Dicke model of 20 qubits with a direct dipole coupling

N = 20 qubits with Pauli matrices X, Y, Z couple to an untruncated mode through q = a + a† and y = ΣXᵢ/√N. In units of a's quantum,
H = a†a + 0.75ΣZᵢ + 0.5qy + 0.5y².
Enclose the ground energy E over all spin sectors, and ⟨q²⟩.

Bounds and percentage ranges are rounded outwards (lower ends down, upper ends up), and product states' energies are rounded up. Gaps and percentage errors come from the printed numbers.

With |A|² = A†A, a†a = |a − a†|²/4 + q²/4 − 1/2, so the commuting coordinates x = (q, y) have the potential xᵀKx/4, with K = [1, 1; 1, 2]. The qubits' splitting is Δ = 1.5. If their total spin were an oscillator (Holstein–Primakoff), the squared frequencies would be the eigenvalues of diag(1, 1.5)(K + diag(0, 1.5)), so z² − 6.25z + 3.75 = 0 and z ≈ 0.672, 5.58. The unrounded roots estimate E as (Σ√z − 2.5)/2 − 15 ≈ −14.65917. A product state with ⟨X⟩ = 0, and each mode in its best Gaussian state, gives E ≤ −14.50000. Ritz's method on 1701 permutation-symmetric states about it gives E ≤ −14.65785, a gain of C ≈ 0.158.

From below, subtract |A|²/4 for one operator A on each mode and each qubit, as if the ground state were a Gaussian in x.
For a: A = (a − a†) + 0.92q + 0.32y. Its commutator leaves (0.92 − 1)/2 = −0.04.
For a qubit: A = −icY + 1.2(X − y/√20) + (0.39q + 1.82y)/√20. Its own X has the weight 1.2 + (1.82 − 1.2)/20 = 1.231, so c = 1.5/1.231 ≈ 1.218522 makes the commutator supply 0.75Z. In the sum over the group, Σ(X − y/√N)² = N − y² and its cross terms cancel, so the group costs 20(c² + 1.2²)/4 ≤ 14.62398.
Let W's rows be the linear forms in x that end each A. What is left of K is
K + diag(0, 1.2²) − WᵀW = [0.0015, −0.0042; −0.0042, 0.0252].
That is positive semidefinite, with the nonzero pivots 0.0015, 0.013, so E ≥ −0.04 − 14.62398 = −14.66398.

With more digits, and with parts of W left out:
restriction | lower bound | gap/C | time
no x in the mode's A (adiabatic) | −15.103 | 2.8 | 20 ms
W diagonal | −15.095 | 2.8 | 20 ms
no q in the qubits' A | −14.781 | 0.78 | 20 ms
no y in the mode's A | −14.682 | 0.15 | 10 ms
no restriction | −14.65832 | 0.0030 | 10 ms
The oscillator estimate is too low by 0.53% to 0.84% of C.

Re-optimized squares give H + 0.01q² ≥ −14.64677 and H − 0.01q² ≥ −14.67019. Subtracting E ≤ −14.65785 and dividing shows 1.108 ≤ ⟨q²⟩ ≤ 1.234 in the ground state, where a's vacuum has 1.

With one thing changed, and C taken afresh in each row:
change | product state's ⟨X⟩ | its energy | oscillator estimate | E | gap/C
mode–qubit couplings × 0.25 | 0 | −14.50000 | −14.60748 | [−14.60573, −14.60540] | 0.0031
× 0.5 | 0 | −14.50000 | −14.61707 | [−14.61547, −14.61512] | 0.0030
× 0.75 | 0 | −14.50000 | −14.63382 | [−14.63250, −14.63211] | 0.0030
× 1.5 | 0 | −14.5000 | −14.7509 | [−14.7523, −14.7511] | 0.0048
× 2 | 0.7 | −15.357 | unstable | [−15.745, −15.555] | 0.96
each N × 4 | 0 | −59.50000 | −59.65917 | [−59.65896, −59.65884] | 7.6e-4
each N × 20 | 0 | −299.500000 | −299.659168 | [−299.659133, −299.659103] | 1.9e-4